The minimal polynomial of five Pauli strings on two qubits

Each site has a spin ½ with Pauli matrices X, Y, Z, and a string is a product of these. Without writing a matrix, find the lowest eigenvalue E₀ of
  (a) H = 3Z₁ − X₂ + 2X₁X₂ − 3Z₁X₂ − 3Z₁Z₂
  (b) H = 2Z₁ − X₂ − X₁X₂ − Z₁X₂ + Z₁Z₂
  (c) H = −2Z₁ + 3X₂ − 2X₁X₂ − Z₁X₂ − 2Z₁Z₂
  (d) H = −Z₁ − 2X₂ − X₁X₂ − Z₁X₂ + Z₁Z₂

Bounds are rounded outwards (lower ones down, upper ones up). Percentages come from the rounded numbers as printed, and are rounded up.

(a) In H², only commuting pairs leave cross terms:
  2(3Z₁)(−X₂) = −6Z₁X₂
  2(3Z₁)(−3Z₁X₂) = −18X₂
  2(3Z₁)(−3Z₁Z₂) = −18Z₂
  2(−X₂)(2X₁X₂) = −4X₁
  2(−X₂)(−3Z₁X₂) = 6Z₁
  2(2X₁X₂)(−3Z₁Z₂) = 12Y₁Y₂
Multiplying on,
  H² = 32 − 6Z₁X₂ − 18X₂ − 18Z₂ − 4X₁ + 6Z₁ + 12Y₁Y₂
  H³ = 54 + 210Z₁ − 76X₂ + 104X₁X₂ − 156Z₁X₂ − 174Z₁Z₂ − 36X₁ − 18Z₂ − 36X₁Z₂
  H⁴ = 1904 − 600Z₁X₂ − 1224X₂ − 1152Z₂ − 256X₁ + 600Z₁ + 768Y₁Y₂ + 144X₁X₂ − 216Z₁Z₂

Try H⁴ = a + bH + cH² + dH³. Four of the coefficients require
  Y₁Y₂: 12c = 768
  X₁Z₂: −36d = 0
  X₁X₂: 2b + 104d = 144
  constant: a + 32c + 54d = 1904
The only solution is a = −144, b = 72, c = 64, d = 0, and it fits every string. No lower degree works, so the eigenvalues are exactly the roots of x⁴ − 64x² − 72x + 144. At x = −7.15 − u, it is u⁴ + 28.6u³ + 242.735u² + 618.9035u + 0.470…, which has no zero for u ≥ 0, and at x = −7.14 it has the other sign, about −5.69. So the lowest root lies between −7.15 and −7.14.

For comparison, take the state (unnormalized, with Z = 1 on ↑):
  |↑↑⟩ + |↓↑⟩ − 4|↓↓⟩ on sites 1 and 2, with ⟨Z₁⟩ = −8/9, ⟨X₂⟩ = ⟨X₁X₂⟩ = −4/9, ⟨Z₁X₂⟩ = 4/9, ⟨Z₁Z₂⟩ = 8/9
This gives ⟨H⟩ = 3·(−8/9) + 4/9 + 2·(−4/9) − 3·(4/9) − 3·(8/9) = −64/9 ≤ −7.1111. So −7.15 ≤ E₀ ≤ −7.14, and that state misses at most 0.55% of E₀.

(b) The cross terms are
  2(2Z₁)(−X₂) = −4Z₁X₂
  2(2Z₁)(−Z₁X₂) = −4X₂
  2(2Z₁)(Z₁Z₂) = 4Z₂
  2(−X₂)(−X₁X₂) = 2X₁
  2(−X₂)(−Z₁X₂) = 2Z₁
  2(−X₁X₂)(Z₁Z₂) = 2Y₁Y₂
Multiplying on,
  H² = 8 − 4Z₁X₂ − 4X₂ + 4Z₂ + 2X₁ + 2Z₁ + 2Y₁Y₂
  H³ = 12 + 28Z₁ − 20X₂ − 12X₁X₂ − 18Z₁X₂ + 18Z₁Z₂ + 4X₁ + 2Z₂ − 2X₁Z₂
  H⁴ = 124 − 80Z₁X₂ − 80X₂ + 64Z₂ + 32X₁ + 64Z₁ + 32Y₁Y₂ − 16X₁X₂ + 16Z₁Z₂

Try H⁴ = a + bH + cH² + dH³. Four of the coefficients require
  Y₁Y₂: 2c = 32
  X₁Z₂: −2d = 0
  X₁X₂: −b − 12d = −16
  constant: a + 8c + 12d = 124
The only solution is a = −4, b = 16, c = 16, d = 0, which fits every string and gives x⁴ − 16x² − 16x + 4. At x = −3.28 − u, it is u⁴ + 13.12u³ + 48.5504u² + 52.19…u + 0.0887…, and at x = −3.27 it is about −0.43. So the lowest root lies between −3.28 and −3.27.

For comparison, take the state:
  |↑↑⟩ + 2|↑↓⟩ + 7|↓↑⟩ on sites 1 and 2, with ⟨Z₁⟩ = −22/27, ⟨X₂⟩ = ⟨Z₁X₂⟩ = 2/27, ⟨X₁X₂⟩ = 14/27, ⟨Z₁Z₂⟩ = −26/27
This gives ⟨H⟩ = 2·(−22/27) − 2/27 − 14/27 − 2/27 − 26/27 = −88/27 ≤ −3.2592. So −3.28 ≤ E₀ ≤ −3.27, and that state misses at most 0.64% of E₀.

(c) The cross terms are
  2(−2Z₁)(3X₂) = −12Z₁X₂
  2(−2Z₁)(−Z₁X₂) = 4X₂
  2(−2Z₁)(−2Z₁Z₂) = 8Z₂
  2(3X₂)(−2X₁X₂) = −12X₁
  2(3X₂)(−Z₁X₂) = −6Z₁
  2(−2X₁X₂)(−2Z₁Z₂) = −8Y₁Y₂
Multiplying on,
  H² = 22 − 12Z₁X₂ + 4X₂ + 8Z₂ − 12X₁ − 6Z₁ − 8Y₁Y₂
  H³ = 36 − 100Z₁ + 120X₂ − 96X₁X₂ − 48Z₁X₂ − 76Z₁Z₂ − 8X₁ + 12Z₂ + 8X₁Z₂
  H⁴ = 952 − 576Z₁X₂ + 320X₂ + 352Z₂ − 528X₁ − 360Z₁ − 352Y₁Y₂ − 96X₁X₂ − 96Z₁Z₂

Try H⁴ = a + bH + cH² + dH³. Four of the coefficients require
  Y₁Y₂: −8c = −352
  X₁Z₂: 8d = 0
  X₁X₂: −2b − 96d = −96
  constant: a + 22c + 36d = 952
The only solution is a = −16, b = 48, c = 44, d = 0, which fits every string and gives x⁴ − 44x² − 48x + 16. At x = −5.96 − u, it is u⁴ + 23.84u³ + 169.1296u² + 370.35…u + 0.913…, and at x = −5.95 it is about −2.77. So the lowest root lies between −5.96 and −5.95.

For comparison, take the state:
  7|↑↑⟩ − 3|↑↓⟩ − 2|↓↑⟩ + 4|↓↓⟩ on sites 1 and 2, with ⟨Z₁⟩ = 19/39, ⟨X₂⟩ = −29/39, ⟨X₁X₂⟩ = 34/39, ⟨Z₁X₂⟩ = −1/3, ⟨Z₁Z₂⟩ = 2/3
This gives ⟨H⟩ = −2·(19/39) + 3·(−29/39) − 2·(34/39) + 1/3 − 2·(2/3) = −232/39 ≤ −5.9487. So −5.96 ≤ E₀ ≤ −5.95, and that state misses at most 0.19% of E₀.

(d) The cross terms are
  2(−Z₁)(−2X₂) = 4Z₁X₂
  2(−Z₁)(−Z₁X₂) = 2X₂
  2(−Z₁)(Z₁Z₂) = −2Z₂
  2(−2X₂)(−X₁X₂) = 4X₁
  2(−2X₂)(−Z₁X₂) = 4Z₁
  2(−X₁X₂)(Z₁Z₂) = 2Y₁Y₂
Multiplying on,
  H² = 8 + 4Z₁X₂ + 2X₂ − 2Z₂ + 4X₁ + 4Z₁ + 2Y₁Y₂
  H³ = −12 − 20Z₁ − 28X₂ − 18X₁X₂ − 18Z₁X₂ + 12Z₁Z₂ − 2X₁ + 4Z₂ − 2X₁Z₂
  H⁴ = 124 + 80Z₁X₂ + 64X₂ − 32Z₂ + 64X₁ + 80Z₁ + 32Y₁Y₂ + 16X₁X₂ − 16Z₁Z₂

Try H⁴ = a + bH + cH² + dH³. Four of the coefficients require
  Y₁Y₂: 2c = 32
  X₁Z₂: −2d = 0
  X₁X₂: −b − 18d = 16
  constant: a + 8c − 12d = 124
The only solution is a = −4, b = −16, c = 16, d = 0, which fits every string and gives x⁴ − 16x² + 16x + 4. At x = −4.41 − u, it is u⁴ + 17.64u³ + 100.6886u² + 185.94…u + 0.498…, and at x = −4.4 it is −1.3504. So the lowest root lies between −4.41 and −4.4.

For comparison, take the state:
  5|↑↑⟩ + 7|↑↓⟩ + 2|↓↑⟩ + |↓↓⟩ on sites 1 and 2, with ⟨Z₁⟩ = 69/79, ⟨X₂⟩ = 74/79, ⟨X₁X₂⟩ = 38/79, ⟨Z₁X₂⟩ = 66/79, ⟨Z₁Z₂⟩ = −27/79
This gives ⟨H⟩ = −69/79 − 2·(74/79) − 38/79 − 66/79 − 27/79 = −348/79 ≤ −4.4050. So −4.41 ≤ E₀ ≤ −4.4050, and that state misses at most 0.12% of E₀.